The mixture A₂₀B in a one-dimensional trap, with Gaussian forces

20 bosons A of mass 1 and one particle B of mass 6 move in ℝ, each with p²/2m + ½mx² (ħ = ω = 1). A pair at distance r has V = 0.4 exp(−r²/4) for AA and V = 0.4 exp(−r²/4) for AB. E is the ground-state energy.

Bounds, including those on the pairs' levels, are rounded outwards (lower ones down, upper ones up). The gap and percentages come from the printed numbers.

The total mass is 20 + 6 = 26. Post's identity makes H − 1/2 a sum of pair terms ½wp² + ½kr² + V, with k = mm′/26 and w = (m + m′)²/(26mm′). Bazley's projection certifies their levels.
pair | number | k | w | √(wk) | first order | level ≥
AA | 190 | 1/26 | 2/13 | 0.07692 | 0.0385 + 0.3266 | 0.2675
AB | 20 | 3/13 | 49/156 | 0.2692 | 0.1346 + 0.3520 | 0.4789
So E ≥ 0.5 + 190 × 0.2675 + 20 × 0.4789 = 60.9030.

The internal kinetic energy of A₂₀ can be reshared, since any normalized mix of pᵢ − P/N, pⱼ − P′/N′ and two species' relative momentum is conjugate to r, with P and P′ their total momenta. A share s from N bosons of total mass M gives like pairs w = 4s/M, and n unlike pairs √w = Σ√(s(N − 1)²/Mn) + √((M + M′)²/26MM′n). A gives 0.931 (was 10/13) to AA and 0.069 (was 3/13) to AB (0.23 s to optimize).
pair | w, rounded down | √(wk) | first order | level ≥
AA | 0.931 × 1/5 ≥ 0.18620 | 0.08463 | 0.0423 + 0.3213 | 0.2726
AB | [√(0.069 × 361/400) + √(13/1200)]² ≥ 0.12505 | 0.16988 | 0.0849 + 0.3676 | 0.4458
Now E ≥ 0.5 + 190 × 0.2726 + 20 × 0.4458 = 61.2100.

From above take exp(−½Σar²), with a = 0.0043 for AA and 0.19 for AB. A pair has ⟨r²⟩ = (1/2)R and ⟨exp(−r²/4)⟩ = (1 + R/4)^(−1/2), where R is its resistance in a network of conductances a. Modes within A have stiffness 20 × 0.0043 + 1 × 0.19 = 0.276. Energies are rounded up.
pair | R | (1/4)a(1/m + 1/m′) | (1/4)kR | ⟨V⟩ | all such pairs
AA | 2/0.276 ≈ 7.246 | 0.0022 | 0.0697 | 0.2386 | 58.9950
AB | (19/20)/0.276 + 1/3.800 ≈ 3.705 | 0.0555 | 0.2138 | 0.2883 | 11.1520
With the centre of mass, E ≤ 70.6470.

So 61.2100 ≤ E ≤ 70.6470. The gap 9.4370 is 18% of the trial state's Σ|⟨V⟩| = 51.1, and resharing closed 3% of Post's. Gaussians of the unrounded widths overshoot the reshared levels by totals of 8.0035 for AA and 1.2948 for AB, leaving 0.1387 for the trial state's extra kinetic energy and rounding.

Changing only AB gives:
V for AB | A's share to AB | Post | reshared | upper
−0.4 exp(−r²/4) | 0.21 | 46.879 | 46.882 | 58.865
0.2 exp(−r²/4) | 0.11 | 57.503 | 57.672 | 67.724
0.8 exp(−r²/4) | 0.035 | 67.251 | 67.834 | 76.328